Young-diagram inequalities for an SU(3) strip with four sites, one triangle and two pendant sites per cell

For each n ∈ ℤ, the sites aₙ, bₙ, cₙ and dₙ have three states (colours), P swaps two sites, and

H = Σₙ [2 [P(aₙ, bₙ) + P(aₙ, cₙ) + P(cₙ, aₙ₊₁) + P(cₙ, dₙ)] + P(aₙ, aₙ₊₁)].

Bound the ground-state energy per cell, e, in exact rationals.

Bounds and percentage ranges are rounded outwards (lower ends down, upper ends up), but values after ≈ are rounded to the nearest. The gap and percentages come from the printed bounds.

Averaged over n, let x = ⟨P(aₙ, bₙ)⟩, y = ⟨P(aₙ, cₙ) + P(cₙ, aₙ₊₁)⟩/2, z = ⟨P(aₙ, aₙ₊₁)⟩ and u = ⟨P(cₙ, dₙ)⟩, so that e = 2x + 4y + z + 2u. A block here is two groups of sites, with one coupling inside each and one between them. The sum P(A) of all swaps in a group equals Σ(column − row) over the boxes of its Young diagram, which has at most three rows and is written by row lengths. The swaps across are P(A; B) = P(A ∪ B) − P(A) − P(B), and α⊗β → γ gives the diagrams of A, B and A ∪ B. A block's lowest level, averaged over its images under the lattice's symmetries, is a linear inequality on the means, and a linear program combines these.

Single bonds give x ≥ −1, y ≥ −1, z ≥ −1 and u ≥ −1, so e ≥ −2 − 4 − 1 − 2 = −9. Such blocks of three gain nothing in x, y, z and u alone.

Blocks of four sites:
- P(b₁, c₁, a₂; a₁) is least for [21]⊗[1] → [211], at −2 − 0 = −2, so x + y + z ≥ −2 (the last optimum had −3).
- P(a₁, d₁, a₂; c₁) is least for [21]⊗[1] → [211], at −2 − 0 = −2, so 2y + u ≥ −2 (was −3).
Then e = x + (x + y + z) + (3/2)(2y + u) + (1/2)u ≥ −1 − 2 − 3 − 1/2 = −13/2 = −6.5. An optimal point is x = −1, y = −1/2, z = −1/2, u = −1.

Blocks of five sites:
- P(a₁, c₁, b₂, c₂; a₂) is least for [22]⊗[1] → [221], at −2 − 0 = −2, tied with [31]⊗[1] → [311], so x + 2y + z ≥ −2 (was −5/2).
Then e = x + (x + 2y + z) + (2y + u) + u ≥ −1 − 2 − 2 − 1 = −6. An optimal point is x = −1, y = −1/2, z = 0, u = −1. Such blocks of six gain nothing in x, y, z and u alone.

Bring in the uncoupled p = ⟨P(bₙ, cₙ) + P(cₙ, bₙ₊₁)⟩/2 and q = ⟨P(aₙ, dₙ) + P(dₙ, aₙ₊₁)⟩/2, which must cancel in the end:
- P(a₁, c₁, b₂, c₂, a₃; a₂) is least for [32]⊗[1] → [321], at 0 − 2 = −2, tied with [41]⊗[1] → [411], so x + 2y + 2z ≥ −2.
- 2P(b₁, d₁, a₂; a₁, c₁) + P(a₁, c₁) is least for [21]⊗[2] → [221], at 2(−2 − 0 − 1) + 1 = −5, tied with [3]⊗[11] → [311], so 2x + 3y + 2z + 2u + 2p + 2q ≥ −5.
- 2P(b₁, c₁; a₁) − P(b₁, c₁) is least for [11]⊗[1] → [111], at 2(−3 + 1) − (−1) = −3, tied with [2]⊗[1] → [21], so 2x + 2y − p ≥ −3.
- P(a₁, c₁, d₁, a₂) is least in [211], at −1 − 2 + 1 = −2, so 2y + z + u + 2q ≥ −2.
- 2P(d₁, a₂; c₁) − P(d₁, a₂) is least for [11]⊗[1] → [111], at 2(−3 + 1) − (−1) = −3, tied with [2]⊗[1] → [21], so 2y + 2u − q ≥ −3.
Then e = (10/53)(x + 2y + 2z) + (16/53)(2x + 3y + 2z + 2u + 2p + 2q) + (32/53)(2x + 2y − p) + (1/53)(2y + z + u + 2q) + (5/53)(2y + u) + (34/53)(2y + 2u − q) ≥ −20/53 − 80/53 − 96/53 − 2/53 − 10/53 − 102/53 = −310/53 ≈ −5.8491. An optimal point is x = −48/53, y = −27/53, z = −2/53, u = −52/53, p = 9/53, q = 1/53.

Bring in the uncoupled r = ⟨P(bₙ, dₙ) + P(dₙ, bₙ₊₁)⟩/2 and t = ⟨P(aₙ, bₙ₊₁) + P(bₙ, aₙ₊₁)⟩/2, which must cancel in the end:
- 3P(b₁, d₁, a₂; a₁, c₁) + P(b₁, d₁, a₂) + 3P(a₁, c₁) is least for [21]⊗[11] → [221], at 3(−2 − 0 + 1) + 0 + 3×(−1) = −6, tied with [21]⊗[2] → [221] and [3]⊗[11] → [311], so 3x + 6y + 3z + 3u + 3p + 4q + r + t ≥ −6.
- 3P(a₁, d₁, a₂; c₁) − P(a₁, d₁, a₂) is least for [21]⊗[1] → [211], at 3(−2 − 0) − 0 = −6, tied with [3]⊗[1] → [31], so 6y − z + 3u − 2q ≥ −6.
- −3P(c₁, d₁, a₂; b₁) + P(c₁, d₁, a₂) is least for [111]⊗[1] → [211], at −3(−2 + 3) + (−3) = −6, tied with [21]⊗[1] → [31] and [3]⊗[1] → [4], so y + u − 3p + q − 3r − 3t ≥ −6.
Then e = (53/104)x + (29/104)(x + 2y + 2z) + (9/52)(3x + 6y + 3z + 3u + 3p + 4q + r + t) + (9/26)(2x + 2y − p) + (1/13)(6y − z + 3u − 2q) + (3/52)(y + u − 3p + q − 3r − 3t) + (31/52)(2y + 2u − q) ≥ −53/104 − 29/52 − 27/26 − 27/26 − 6/13 − 9/26 − 93/52 = −597/104 ≈ −5.7404. An optimal point is x = −1, y = −49/104, z = −3/104, u = −95/104, p = 3/52, q = 3/13, r = 8/13, t = 49/52.

All two-group blocks of up to six among nine consecutive sites (ordered a₁, b₁, c₁, d₁, a₂, …), with 22 unknowns, give e ≥ −5.7131 from 10 inequalities, a separate certificate that is not printed. The uncoupled p, q, r and t were picked with hindsight, by trying subsets of the means in this program's certificate.

From above, take products of antisymmetrized blocks. A swap is −1 inside one, and between blocks its mean is the chance of equal colours. Periods of 1, 2 and 3 cells were searched.
- Single sites, repeated every two cells: give colour 1 to a₁, d₁, b₂, d₂, colour 2 to b₁, c₁, c₂ and colour 3 to a₂. Then x = 0, y = 0, z = 0 and u = 0, so e ≤ 0.
- Pairs, repeated every two cells: antisymmetrize a₁b₁ in colours {1, 2}, c₁d₁ in colours {1, 3}, a₂b₂ in colours {2, 3} and c₂d₂ in colours {1, 3}. Then x = −1, y = 1/4, z = 1/4 and u = −1, so e ≤ −11/4 = −2.75.
- Up to three sites: nothing lower was found.

Numerically, weighted clusters of 9 sites certify e ≥ −4.607 (0.4 s for the best cluster tried), and a matrix-product state of bond dimension 32 certifies e ≤ −4.348 (1 s). The gap between the rational bounds −5.7131 (from all two-group blocks) and −11/4 is 2.96, about 40% of the best upper bound's depth below the infinite-temperature energy of 3. By the numerical bounds, the rational lower bound's own error is 37 to 47% of that gap.

The matrix-product state has x = −0.771, y = −0.375, z = 0.213, u = −0.759, p = 0.141, q = 0.253, r = 0.510 and t = 0.540 (uncertified). Its excess over −597/104 is the sum of each inequality's slack times its multiplier:

inequality | slack | multiplier | product
x ≥ −1 | 0.229 | 53/104 | 0.117
x + 2y + 2z ≥ −2 | 0.905 | 29/104 | 0.252
3x + 6y + 3z + 3u + 3p + 4q + r + t ≥ −6 | 2.284 | 9/52 | 0.395
2x + 2y − p ≥ −3 | 0.567 | 9/26 | 0.196
6y − z + 3u − 2q ≥ −6 | 0.754 | 1/13 | 0.058
y + u − 3p + q − 3r − 3t ≥ −6 | 1.546 | 3/52 | 0.089
2y + 2u − q ≥ −3 | 0.479 | 31/52 | 0.286

These products, from the rounded means, add up to 1.393.

With coupling J on the x, y and u bonds, e = Jx + 2Jy + z + Ju. Leaving out the uncoupled pairs, the inequalities above give:

J | optimal x, y, z, u | e ≥
0 to 1/2 | 0, 0, −1, −1 | −1 − J
1/2 to 4 | −1, −1/2, 0, −1 | −3J